Ten impenetrable particles of unequal masses

Point particles of masses 3, 2, 2, 4, 3, 2, 3, 4, 2 and 4 keep that order in a hard box of length 1. H = −Σ(1/mᵢ)∂ᵢ², and ψ vanishes at every contact, so this is a billiard in a 10-simplex. Bound its ground energy E, in units of π².

Bounds are rounded outwards (lower ones down, upper ones up). Percentages come from the printed bounds.

Equal masses m are free fermions with E = 385/m, and adding mass lowers E, so 385/4 ≤ E ≤ 385/2.

Let s₀, …, s₁₀ be the gaps. Their product φ is positive, and its local energy Hφ/φ, whose minimum is a lower bound (Barta), is 2/(3s₀s₁) + 1/(s₁s₂) + 1/(s₂s₃) + 1/(2s₃s₄) + 2/(3s₄s₅) + 1/(s₅s₆) + 2/(3s₆s₇) + 1/(2s₇s₈) + 1/(s₈s₉) + 1/(2s₉s₁₀). Apply AM–GM with the weights (8, 7, 8, 5, 6, 8, 6, 5, 8, 7)/68. The resulting monomial is least at s = (8, 15, 15, 13, 11, 14, 14, 11, 13, 15, 7)/136, so π²E ≥ 8×68³/(7⁷·8⁸·11²²·13²⁶·14³⁵·15⁴⁵·16²⁴·18¹²·20¹⁰·24⁸·28⁷)^(1/68), or E ≥ 85.67.

Dropping the kinetic energy of every (k + 1)-th particle turns it into a wall that may stand anywhere. A block between walls costs e/length², and by Hölder the blocks together cost at least (Σ∛e)³. Unequal blocks are triangles and tetrahedra, certified by finite elements. Their e and all cube roots are rounded down.

k | frozen particles | blocks' masses and e | cost
1 | 1, 3, 5, 7, 9 | (2) 1/2; (4) 1/4; (2) 1/2; (4) 1/4; (4) 1/4 | (0.793 + 0.629 + 0.793 + 0.629 + 0.629)³ ≥ 41.89
1 | 2, 4, 6, 8, 10 | (3) 1/3; (2) 1/2; (3) 1/3; (3) 1/3; (2) 1/2 | (0.693 + 0.793 + 0.693 + 0.693 + 0.793)³ ≥ 49.22
2 | 1, 4, 7, 10 | (2, 2) 5/2; (3, 2) 2.062; (4, 2) 1.821 | (1.357 + 1.272 + 1.221)³ ≥ 57.06
2 | 2, 5, 8 | (3) 1/3; (2, 4) 1.821; (2, 3) 2.062; (2, 4) 1.821 | (0.693 + 1.221 + 1.272 + 1.221)³ ≥ 85.59
2 | 3, 6, 9 | (3, 2) 2.062; (4, 3) 1.450; (3, 4) 1.450; (4) 1/4 | (1.272 + 1.131 + 1.131 + 0.629)³ ≥ 72.14
3 | 1, 5, 9 | (2, 2, 4) 5.629; (2, 3, 4) 4.953; (4) 1/4 | (1.778 + 1.704 + 0.629)³ ≥ 69.47
3 | 2, 6, 10 | (3) 1/3; (2, 4, 3) 5.043; (3, 4, 2) 5.043 | (0.693 + 1.714 + 1.714)³ ≥ 69.98
3 | 3, 7 | (3, 2) 2.062; (4, 3, 2) 4.953; (4, 2, 4) 4.446 | (1.272 + 1.704 + 1.644)³ ≥ 98.61
3 | 4, 8 | (3, 2, 2) 6.125; (3, 2, 3) 5.325; (2, 4) 1.821 | (1.829 + 1.746 + 1.221)³ ≥ 110.3

Each particle moves in k of its k + 1 rows, so E ≥ 41.89 + 49.22 ≥ 91.11, E ≥ (57.06 + 85.59 + 72.14)/2 ≥ 107.3 and E ≥ (69.47 + 69.98 + 98.61 + 110.3)/3 ≥ 116.1. From above, try Πsᵃ, with a power a for each gap.

gap | adjacent Σ1/m | a | Σ(1/m)/(2a − 1) | mean s
s₀ | 1/3 | 5/4 | 2/9 | 3.5/43 = 0.081
s₁ | 1/3 + 1/2 = 5/6 | 3/2 | 5/12 | 4/43 = 0.093
s₂ | 1/2 + 1/2 = 1 | 7/4 | 2/5 | 4.5/43 = 0.105
s₃ | 1/2 + 1/4 = 3/4 | 3/2 | 3/8 | 4/43 = 0.093
s₄ | 1/4 + 1/3 = 7/12 | 3/2 | 7/24 | 4/43 = 0.093
s₅ | 1/3 + 1/2 = 5/6 | 3/2 | 5/12 | 4/43 = 0.093
s₆ | 1/2 + 1/3 = 5/6 | 3/2 | 5/12 | 4/43 = 0.093
s₇ | 1/3 + 1/4 = 7/12 | 3/2 | 7/24 | 4/43 = 0.093
s₈ | 1/4 + 1/2 = 3/4 | 3/2 | 3/8 | 4/43 = 0.093
s₉ | 1/2 + 1/4 = 3/4 | 3/2 | 3/8 | 4/43 = 0.093
s₁₀ | 1/4 | 1 | 1/4 | 3/43 = 0.070

With Σ(2a + 1) = 43 and the fourth column's sum, Dirichlet's integral gives π²E ≤ 42×41×(1379/360)/4. A polynomial factor improves on it:

degree | terms | E ≤ | excess over 116.1 | time
0 | 1 | 167.1 | 44% | 7 ms
1 | 11 | 165.7 | 43% | 6 ms
2 | 66 | 153.6 | 32% | 20 ms
3 | 286 | 150.7 | 30% | 0.3 s

So 116.1 ≤ E ≤ 150.7, where the lower bound is that of k = 3. The last trial state has the mean gaps (0.073, 0.098, 0.105, 0.095, 0.089, 0.098, 0.098, 0.089, 0.094, 0.094, 0.067).